Flux 0 or π in the Hubbard model on the zigzag ladder

Spin-½ electrons move on an infinite one-dimensional lattice. The bonds are of two types:
  α (first neighbours): j–(j+1), with t = 1
  β (second neighbours): j–(j+2), with t = 0.5
Each site has four bonds.

  H = −Σ_bonds t T_ij + Σ_sites U d_i,

with T_ij = Σ_σ (c†_iσ c_jσ + h.c.), n_i = n_i↑ + n_i↓ and d_i = n_i↑ n_i↓. Here U = 3. In a second model t has the opposite sign on j–(j+1) and j–(j+2), in every cell. Which has the lower ground-state energy per site e, at n = 1/3, 1/2, 1, 4/3 and 3/2 electrons per site?

Bounds are rounded outwards (lower ones down, upper ones up), and a tiny safety margin can shift even round values. Gaps come from the printed numbers.

Only the product of signs around a ring matters. The mean diagonal element of the k-th power of the matrix −t_ij sums closed walks of k steps. For k = 2 to 5 it is 2.5, −3, 12.375 and −27.5 in the first model, and 2.5, 3, 12.375 and 27.5 in the second, so rings of three sites tell them apart.

Lower bounds come from Anderson's argument. In a symmetry-averaged state equivalent terms have equal means, so one cell of H − μ Σ n_i has the same mean as any cluster operator h with the same total coefficient for each type of term. That mean is at least the lowest level of h over all particle numbers. In the second model the symmetries may change signs of c, so within a type a hopping on a reversed bond counts with a minus sign. The coefficients are optimized on the sites 0 1 2 3, and then on 0 1 2 3 4 5 6 7, there with T_ij and S_i·S_j allowed on further pairs (S_i the spin at i), in 7 s a point. Upper bounds are from matrix-product states of bond dimension up to 56. The gap between the two is given relative to the energy that the upper bound gains over uncorrelated sites, filled at random so as to minimize just the on-site terms.

For the first model at n = 1, with sites numbered from 1 as listed, the coefficients on four sites, at μ = 2.33, round to
  h = −0.5(T_12 + T_34)/2 − 0.5 T_23 − 0.5(T_13 + T_24)/2 + 0.36(d_1 + d_4)/2 + 2.64(d_2 + d_3)/2 − 0.17(n_1 + n_4)/2 − 2.16(n_2 + n_3)/2.
With 0, 1, 2, … electrons the lowest levels are about 0.00, −1.73, −3.07, −3.147, −3.149, −3.112, −2.85, −2.40, −1.66. The proved minimum gives e ≥ −3.1494 + 2.33 = −0.8194. A separate certificate, not shown, has less rounded coefficients, and its own minimum over all particle numbers gives −0.8193.

For the second, the coefficients on four sites, at μ = 0.62, round to
  h = 0.5(T_12 + T_34)/2 + 0.5 T_23 + 0.5(T_13 + T_24)/2 + 0.36(d_1 + d_4)/2 + 2.64(d_2 + d_3)/2 − 0.16(n_1 + n_4)/2 − 0.46(n_2 + n_3)/2.
The levels are about 0.00, −0.73, −1.16, −1.414, −1.440, −1.423, −1.33, 0.02, 1.76. The proved minimum gives e ≥ −1.4404 + 0.62 = −0.8204. A separate certificate with less rounded coefficients gives −0.8193.

The table's other lower bounds, including all those on 8 sites, come from separate certificates that are not shown. Unless stated otherwise, what follows uses the better lower bound in each row.
n | model | lower bound, 4 sites | lower bound, 8 sites | upper bound | uncorrelated sites | gap
1/3 | first | −0.9529 | −0.8862 | −0.8533 | 0 | 3.9%
1/3 | second | −0.5001 | −0.4758 | −0.4604 | 0 | 3.3%
1/2 | first | −1.3562 | −1.1373 | −1.0786 | 0 | 5.4%
1/2 | second | −0.7160 | −0.6609 | −0.6371 | 0 | 3.7%
1 | first | −0.8193 | −0.7209 | −0.6951 | 0 | 3.7%
1 | second | −0.8193 | −0.7209 | −0.6951 | 0 | 3.7%
4/3 | first | 0.1217 | 0.2225 | 0.2527 | 1.0000 | 4.0%
4/3 | second | −0.3133 | −0.1727 | −0.1248 | 1.0000 | 4.3%
3/2 | first | 0.7840 | 0.8391 | 0.8629 | 1.5000 | 3.7%
3/2 | second | 0.1438 | 0.3627 | 0.4214 | 1.5000 | 5.4%

The second energy minus the first lies, at
  n = 1/3: between −0.4758 + 0.8533 = 0.3775 and −0.4604 + 0.8862 = 0.4258, so the first model is lower.
  n = 1/2: between −0.6609 + 1.0786 = 0.4177 and −0.6371 + 1.1373 = 0.5002, so the first model is lower.
  n = 1: between −0.7209 + 0.6951 = −0.0258 and −0.6951 + 0.7209 = 0.0258, so these bounds do not decide. The energies are in fact equal: up to signs of c the second model reverses every t, and so does particle–hole conjugation.
  n = 4/3: between −0.1727 − 0.2527 = −0.4254 and −0.1248 − 0.2225 = −0.3473, so the second model is lower.
  n = 3/2: between 0.3627 − 0.8629 = −0.5002 and 0.4214 − 0.8391 = −0.4177, so the second model is lower.
The 4-site bounds already decide n = 1/3, 1/2, 4/3 and 3/2. By continuity the two energies cross between n = 1/2 and 4/3.